Masses 1, 5, 5 and 10 with charges 1, 2, 3 and 3 in a 3D trap, at coupling 0.2

In the 3D continuum (ħ = 1), with no exchange symmetry imposed,
H = p₁²/2 + p₂²/10 + p₃²/10 + p₄²/20 + r₁²/2 + r₂² + 3r₃²/2 + 3r₄²/2 + 0.4/r₁₂ + 0.6/r₁₃ + 0.6/r₁₄ + 1.2/r₂₃ + 1.2/r₂₄ + 1.8/r₃₄.
Bound the lowest energy E.

Final and intermediate bounds are rounded outwards (lower ones down, upper ones up), with their coefficients rounded in the safe direction. Gaps come from the printed bounds.

1. No repulsion. Dropping the positive repulsion leaves independent oscillators, so E ≥ (3/2)(1 + √10/5 + √15/5 + √30/10) ≥ 4.432.

2. Tangents. By convexity in r², g/r ≥ 3g/(2d) − gr²/(2d³):
d = 1.7: 0.4/r₁₂ ≥ 0.3529 − 0.082r₁₂²/2
d = 1.6: 0.6/r₁₃ ≥ 0.5625 − 0.147r₁₃²/2
d = 1.6: 0.6/r₁₄ ≥ 0.5625 − 0.147r₁₄²/2
d = 1.3: 1.2/r₂₃ ≥ 1.3846 − 0.547r₂₃²/2
d = 1.3: 1.2/r₂₄ ≥ 1.3846 − 0.547r₂₄²/2
d = 1.3: 1.8/r₃₄ ≥ 2.0769 − 0.820r₃₄²/2
The potential is then at least 6.324 + Σ Kᵢⱼrᵢ·rⱼ/2, with K = [0.624, 0.082, 0.147, 0.147; 0.082, 0.824, 0.547, 0.547; 0.147, 0.547, 1.486, 0.82; 0.147, 0.547, 0.82, 1.486].

3. A sum of squares. For symmetric B and the mass matrix M, Σ ‖(∇ⱼ + (Br)ⱼ)ψ‖²/(2mⱼ) ≥ 0 says that the kinetic energy plus r·BM⁻¹Br/2 is at least (3/2)Σ Bᵢᵢ/mᵢ. B = [0.78, 0.06, 0.1, 0.11; 0.06, 1.88, 0.55, 0.61; 0.1, 0.55, 2.58, 0.85; 0.11, 0.61, 0.85, 3.52] leaves
K − BM⁻¹B = [0.01167, −0.00507, 0.00145, −0.00184; −0.00507, 0.01581, −0.00145, 0.00282; 0.00145, −0.00145, 0.01197, 0.0041; −0.00184, 0.00282, 0.0041, 0.01594],
which is diagonally dominant, hence nonnegative. Dropping it, E ≥ 6.324 + (3/2)(0.78 + 1.88/5 + 2.58/5 + 3.52/10) = 9.36.

4. A Gaussian trial state. In exp(−r·Cr/20), ⟨pᵢ²⟩ = 0.15Cᵢᵢ, and each Cartesian component has the covariance 5C⁻¹. A component of rᵢⱼ has the variance σ² = 5(C⁻¹ᵢᵢ + C⁻¹ⱼⱼ − 2C⁻¹ᵢⱼ), and ⟨1/rᵢⱼ⟩ = √(2/π)/σ. Take C = [7, 1, 1, 1; 1, 18, 6, 7; 1, 6, 24, 11; 1, 7, 11, 30], whose leading minors are 7, 125, 2742, 65386, with C⁻¹ = [9450, −394, −232, −138; −394, 4161, −703, −700; −232, −703, 3403, −1076; −138, −700, −1076, 2742]/65386.
Kinetic energy: 0.075(7 + 18/5 + 24/5 + 30/10) = 1.38
Trap: (15/2)(9450 + 2·4161 + 3·3403 + 3·2742)/65386 ≤ 4.1531
Repulsion: √(26154.4/π)·(0.4/√14399 + 0.6/√13317 + 0.6/√12468 + 1.2/√8970 + 1.2/√8303 + 1.8/√8297) ≤ 5.4296
So E ≤ 1.38 + 4.1531 + 5.4296 ≤ 10.963.

Result: 9.36 ≤ E ≤ 10.963. The gap is 24.5% of the trial energy's rise above step 1, 6.531.

Second case. With no exchange symmetry imposed,
H = p₁²/2 + p₂²/10 + p₃²/10 + p₄²/20 + r₁²/2 + r₂² + 3r₃²/2 + 3r₄²/2 + 1/r₁₂ + 1.5/r₁₃ + 1.5/r₁₄ + 3/r₂₃ + 3/r₂₄ + 4.5/r₃₄.

1. No repulsion. Dropping the positive repulsion leaves independent oscillators, so E ≥ (3/2)(1 + √10/5 + √15/5 + √30/10) ≥ 4.43.

2. Tangents. By convexity in r², g/r ≥ 3g/(2d) − gr²/(2d³):
d = 2: 1/r₁₂ ≥ 0.75 − 0.125r₁₂²/2
d = 2: 1.5/r₁₃ ≥ 1.125 − 0.188r₁₃²/2
d = 2: 1.5/r₁₄ ≥ 1.125 − 0.188r₁₄²/2
d = 1.7: 3/r₂₃ ≥ 2.647 − 0.611r₂₃²/2
d = 1.7: 3/r₂₄ ≥ 2.647 − 0.611r₂₄²/2
d = 1.7: 4.5/r₃₄ ≥ 3.970 − 0.916r₃₄²/2
The potential is then at least 12.264 + Σ Kᵢⱼrᵢ·rⱼ/2, with K = [0.499, 0.125, 0.188, 0.188; 0.125, 0.653, 0.611, 0.611; 0.188, 0.611, 1.285, 0.916; 0.188, 0.611, 0.916, 1.285].

3. A sum of squares. B = [0.69, 0.09, 0.14, 0.15; 0.09, 1.56, 0.67, 0.74; 0.14, 0.67, 2.3, 1.04; 0.15, 0.74, 1.04, 3.05] leaves
K − BM⁻¹B = [0.01511, 0.00496, −0.00066, −0.00369; 0.00496, 0.01364, 0.0042, 0.00156; −0.00066, 0.0042, 0.00946, 0.00024; −0.00369, 0.00156, 0.00024, 0.00641],
which is diagonally dominant, hence nonnegative. Dropping it, E ≥ 12.264 + (3/2)(0.69 + 1.56/5 + 2.3/5 + 3.05/10) ≥ 14.91.

4. A Gaussian trial state. Take C = [6, 1, 2, 2; 1, 13, 8, 9; 2, 8, 20, 13; 2, 9, 13, 24], whose leading minors are 6, 77, 1136, 15915, with C⁻¹ = [2759, −9, −193, −122; −9, 1794, −432, −438; −193, −432, 1346, −551; −122, −438, −551, 1136]/15915.
Kinetic energy: 0.075(6 + 13/5 + 20/5 + 24/10) = 1.125
Trap: (15/2)(2759 + 2·1794 + 3·1346 + 3·1136)/15915 = 6.5
Repulsion: √(6366/π)·(1/√4571 + 1.5/√4491 + 1.5/√4139 + 3/√4004 + 3/√3806 + 4.5/√3584) ≤ 10.430
So E ≤ 1.125 + 6.5 + 10.430 ≤ 18.06.

Result: 14.91 ≤ E ≤ 18.06. The gap is 23.1% of the trial energy's rise above step 1, 13.63.

Third case. With no exchange symmetry imposed,
H = p₁²/2 + p₂²/10 + p₃²/10 + p₄²/20 + r₁²/2 + r₂² + 3r₃²/2 + 3r₄²/2 + 2/r₁₂ + 3/r₁₃ + 3/r₁₄ + 6/r₂₃ + 6/r₂₄ + 9/r₃₄.

1. No repulsion. As in the last case.

2. Tangents. By convexity in r², g/r ≥ 3g/(2d) − gr²/(2d³):
d = 2.3: 2/r₁₂ ≥ 1.304 − 0.165r₁₂²/2
d = 2.24: 3/r₁₃ ≥ 2.008 − 0.267r₁₃²/2
d = 2.22: 3/r₁₄ ≥ 2.027 − 0.275r₁₄²/2
d = 2.1: 6/r₂₃ ≥ 4.285 − 0.648r₂₃²/2
d = 2.1: 6/r₂₄ ≥ 4.285 − 0.648r₂₄²/2
d = 2.1: 9/r₃₄ ≥ 6.428 − 0.972r₃₄²/2
The potential is then at least 20.337 + Σ Kᵢⱼrᵢ·rⱼ/2, with K = [0.293, 0.165, 0.267, 0.275; 0.165, 0.539, 0.648, 0.648; 0.267, 0.648, 1.113, 0.972; 0.275, 0.648, 0.972, 1.105].

3. A sum of squares. B = [0.51, 0.14, 0.24, 0.26; 0.14, 1.25, 0.8, 0.85; 0.24, 0.8, 1.96, 1.22; 0.26, 0.85, 1.22, 2.42] leaves
K − BM⁻¹B = [0.0107, −0.0019, −0.0036, −0.00288; −0.0019, 0.00665, −0.0029, −0.0018; −0.0036, −0.0029, 0.01024, 0.00012; −0.00288, −0.0018, 0.00012, 0.00958],
which is diagonally dominant, hence nonnegative. Dropping it, E ≥ 20.337 + (3/2)(0.51 + 1.25/5 + 1.96/5 + 2.42/10) ≥ 22.42.

4. A Gaussian trial state. Take C = [6, 1, 2, 2; 1, 11, 9, 9; 2, 9, 19, 13; 2, 9, 13, 23], whose leading minors are 6, 65, 741, 9516, with C⁻¹ = [1652, 20, −130, −78; 20, 1544, −520, −312; −130, −520, 1001, −351; −78, −312, −351, 741]/9516.
Kinetic energy: 0.075(6 + 11/5 + 19/5 + 23/10) ≤ 1.073
Trap: (15/2)(1652 + 2·1544 + 3·1001 + 3·741)/9516 ≤ 7.855
Repulsion: √(3806.4/π)·(2/√3156 + 3/√2913 + 3/√2549 + 6/√3585 + 6/√2909 + 9/√2444) ≤ 18.940
So E ≤ 1.073 + 7.855 + 18.940 ≤ 27.87.

Result: 22.42 ≤ E ≤ 27.87. The gap is 23.3% of the trial energy's rise above step 1, 23.44.